The one-dimensional soft-Coulomb model of [He–Li–He]³⁺

Four electrons on a continuous line repel by w(r) = 1/√(r² + 1), in atomic units. Fixed nuclei of charges 2, 3 and 2 at x = −2.5, 0 and 2.5 attract each with v(x) = −2/√((x + 2.5)² + 1) − 3/√(x² + 1) − 2/√((x − 2.5)² + 1). E is the lowest singlet, and E′ the lowest triplet. Nuclear repulsion is not included.

Bounds, including those on v, orbital energies and Onsager's cost, are rounded outwards (lower ones down, upper ones up). Gaps and the percentage recovered come from the printed numbers.

Cutting the line at ±9 with Neumann conditions can only lower E, and v ≥ −0.809 outside. With one, two, three or four electrons out there, their repulsion dropped and the rest bounded as below, the energy is at least −9.482 − 0.809 = −10.291, −7.132 − 2 × 0.809 = −8.750, −3.924 − 3 × 0.809 = −6.351 or −4 × 0.809 = −3.236. So a lower bound for |x| < 9 holds on the whole line, up to −10.291.

At the nuclei, v(0) = −2/√7.25 − 3 − 2/√7.25 = −4.486 and v(2.5) = −2/√26 − 3/√7.25 − 2 = −3.506. Inside the cuts, orbitals 1 to 6 have energies of at least −3.924, −3.272, −2.927, −2.395, −1.895, −1.509. Dropping w gives E ≥ −2 × 3.924 − 2 × 3.272 = −14.392.

Onsager: w is positive definite, so the four electrons with countercharges 1, 1.7 and 1 at −2.5, 0 and 2.5 have energy ≥ 0, self-terms included. In place of their repulsion, v becomes −1/√((x + 2.5)² + 1) − 1.3/√(x² + 1) − 1/√((x − 2.5)² + 1), at a cost of ½(4 + 1² + 1.7² + 1²)w(0) + 3.4w(2.5) + w(5) ≤ 5.904. The new levels inside the cuts give E ≥ −2 × 1.742 − 2 × 1.404 − 5.904 = −12.196, recovering 72% of w's effect (about 3.04).

A preliminary trial state gives E ≤ −11.35. Bazley's inequality w ≥ P[P(w + c)⁻¹P]⁻¹P − c holds for any projection P and shift c > 0. If P keeps the orbital products with energy under the cutoff −11.35 + 6c, all others stay at or above −11.35, and a finite matrix gives the bound. Projected singly, the pairs in the orbitals (1,1,2,2), even or odd under exchange, would trade means for harmonic means:
pair | number | ⟨w⟩ | 1/⟨1/(w + 0.1)⟩ − 0.1
(1,1) even | 1 | 0.751 | 0.691
(1,2) odd | 3 | 0.554 − 0.092 ≈ 0.462 | 0.420
(1,2) even | 1 | 0.554 + 0.092 ≈ 0.646 | 0.571
(2,2) even | 1 | 0.541 | 0.425
First order is about −14.392 + 0.751 + 3 × 0.462 + 0.646 + 0.541 ≈ −11.068. The cutoff −10.75 keeps 84 singlets and gives −11.364. The best trial state's main configurations in the first eight orbitals have these uncertified weights.
orbitals | energy | in that matrix's lowest state | in the best trial state
(1,1,2,2) | −2 × 3.924 − 2 × 3.272 = −14.392 | 0.7091 | 0.7064
(1,1,2,4) | −2 × 3.924 − 3.272 − 2.395 = −13.515 | 0.1440 | 0.1442
(1,1,3,3) | −2 × 3.924 − 2 × 2.927 = −13.702 | 0.0768 | 0.0760
(1,2,2,3) | −3.924 − 2 × 3.272 − 2.927 = −13.395 | 0.0556 | 0.0579
(1,1,3,5) | −2 × 3.924 − 2.927 − 1.895 = −12.670 | 0.0047 | 0.0047
(1,1,4,4) | −2 × 3.924 − 2 × 2.395 = −12.638 | 0.0033 | 0.0032
(1,1,2,6) | −2 × 3.924 − 3.272 − 1.509 = −12.629 | 0.0021 | 0.0021
all others | – | 0.0044 | 0.0055

Rayleigh–Ritz with walls at ±9 gives upper bounds, and gaps are relative to w's effect, 3.04.
c | cutoff | Neumann states | lower | upper | gap | time
0.1 | −10.75 | 84 | −11.364 | −11.352 | 0.39% | 80 ms
0.3 | −9.55 | 229 | −11.3572 | −11.3536 | 0.12% | 0.14 s
0.7 | −7.15 | 996 | −11.35482 | −11.35409 | 0.024% | 0.84 s
With fewer states, Neumann cuts at ±3 give −11.744 inside but only −13.380 outside, and walls there give −10.638. Neumann cuts at ±5 give −11.366 inside and −11.080 outside, and walls there give −11.344. Altogether −11.35482 ≤ E ≤ −11.35409.

The same method encloses the other state.
state | bound without w (inside the cuts) | main orbitals and weight | lower | upper | minus E
lowest triplet | −14.047 | (1,1,2,3), 82% | −11.22709 | −11.22627 | [0.12700, 0.12855]

Moving the three nuclei gives:
spacings | nuclear repulsion | that plus E | E′ − E (≥ 0 by Lieb–Mattis)
1.5, 1.5 | 12w(1.5) + 4w(3) = 7.9213 | [−5.4580, −5.4566] | [0.4841, 0.4885]
2, 2 | 12w(2) + 4w(4) = 6.3367 | [−5.9521, −5.9501] | [0.2907, 0.2950]
2.5, 2.5 | 12w(2.5) + 4w(5) = 5.241153 | [−6.11367, −6.11293] | [0.12700, 0.12855]
3, 3 | 12w(3) + 4w(6) = 4.4523 | [−6.1855, −6.1818] | [0.0299, 0.0374]
4, 4 | 12w(4) + 4w(8) = 3.4066 | [−6.3132, −6.3093] | [0, 0.0047]
The total falls at each step outwards.